Two atoms in a one-dimensional trap with a point barrier

Atoms A and B of masses 3 and 2 move on a continuous line, each in a harmonic trap with ħ = ω = 1, at whose centre sits a fixed point barrier C. Pairs repel by gδ(x − x′), with g(AB) = 0.5, g(AC) = 5 and g(BC) = 3. E is the third level of even parity.

Bounds are rounded outwards (lower ones down, upper ones up). Gaps come from the printed numbers.

In mass-scaled coordinates this is a plane oscillator, where a pair of reduced mass μ makes a δ line of strength γ = g√μ: 0.5√(6/5) = 0.54772 for AB, 5√3 = 8.6603 for AC and 3√2 = 4.2426 for BC. Each ordering fills a wedge of angle φ, with cos²φ = (6/5) × 3/3² = 2/5 (50.768°) for BAC, cos²φ = (6/5) × 2/2² = 3/5 (39.232°) for ABC and φ = 90° for ACB. Free levels are 1, 3, 3, 3, 5, 5, 5, 5, …, and hard cores on all three pairs give 3 + 180°/90.000° in ACB, so 3 ≤ E ≤ 5.

In the free states with (2, 0), (1, 1) and (0, 2) quanta along and across AB, √π V = 0.54772 × [[1, 0, 0], [0, 0, 0], [0, 0, 1/2]] + 8.6603 × [[17/50, 0.0693, 9/25], [0.0693, 18/25, 0.2771], [9/25, 0.2771, 11/25]] + 4.2426 × [[11/25, −0.2771, 9/25], [−0.2771, 18/25, −0.0693], [9/25, −0.0693, 17/50]] ≈ [[5.359, −0.575, 4.645], [−0.575, 9.290, 2.106], [4.645, 2.106, 5.527]], with eigenvalues 0.392, 8.798 and 10.986, so first order estimates 3 + 8.798/√π = 7.964, beyond even the hard-core value.

Weinstein weakens each line by letting it act on only n Hermite modes. With G their free resolvent, each negative eigenvalue of 1/γ + G(ε) is a level lifted above ε. Take ε = 3.5 and the mode exp(−x²/2), which leaves 3 for the motion across. On one line G = Γ(−1.25)/2Γ(−0.75) = −0.4056. Between lines √π G = Σⱼ C(2j, j) 4⁻ʲ cos²ʲφ/(2j + 1 − ε):
AB and AC: −1/2.5 − (1/5)/0.5 + (3/50)/1.5 + (1/50)/3.5 + (7/1000)/5.5 + …, so the whole series gives G = −0.4246
AB and BC: −1/2.5 − (3/10)/0.5 + (27/200)/1.5 + (27/400)/3.5 + (567/16000)/5.5 + …, so G = −0.4963
AC and BC: −1/2.5, so G = −0.2257.
On AB, AC and BC, 1/γ + G = [[1.8257 − 0.4056, −0.4246, −0.4963], [−0.4246, 0.1155 − 0.4056, −0.2257], [−0.4963, −0.2257, 0.2357 − 0.4056]], with eigenvalues −0.662, −0.0043 and 1.63. Of four free levels under 3.5, two can stay, so E ≥ 3.5. At 3.55, [[1.482, −0.399, −0.459], [−0.399, −0.228, −0.221], [−0.459, −0.221, −0.108]] lifts one of four, too few.

Rayleigh–Ritz with polynomials in each wedge's polar coordinates gives upper bounds. Gaps are relative to the shift from 3, about 1.56.
n | trial functions | lower | upper | gap | time
1 | hard cores | 3.50 | 5.00 | 96% | 0.12 s
2 | 19 | 4.26 | 4.83 | 37% | 0.14 s
4 | 61 | 4.5559 | 4.5583 | 0.15% | 0.17 s
8 | 127 | 4.55769 | 4.55801 | 0.021% | 0.25 s
16 | 271 | 4.557926 | 4.558002 | 0.0049% | 0.54 s
32 | 433 | 4.557979 | 4.558002 | 0.0015% | 1.8 s
So 4.557979 ≤ E ≤ 4.558002. Eight modes give 4.531 without AB (whose trial ⟨V⟩ is 0.011), 3.754 without AC (whose trial ⟨V⟩ is 0.122) and 3.870 without BC (whose trial ⟨V⟩ is 0.265).

The same methods enclose the other low levels of this symmetry.
level | free | bounds (lower at n = 8) | all cores hard
lowest | 1 | [2.7515, 2.7529] | 1 + 180°/90.000° ≈ 3.000 in ACB
second | 3 | [3.26884, 3.26902] | 1 + 180°/50.768° ≈ 4.546 in BAC
fourth | 3 | [4.6812, 4.6855] | 1 + 360°/90.000° ≈ 5.000 in ACB
fifth | 5 | [5.023721, 5.023723] | 1 + 180°/39.232° ≈ 5.588 in ABC
sixth | 5 | [5.23314, 5.23357] | 3 + 180°/50.768° ≈ 6.546 in BAC

Scaling all couplings:
g(AB), g(AC), g(BC) | lower at n = 16 | upper
0.05, 0.5, 0.3 | 3.438846 | 3.438875
0.25, 2.5, 1.5 | 4.238034 | 4.238098
1, 10, 6 | 4.783669 | 4.783727
5, 50, 30 | 4.97171 | 4.97187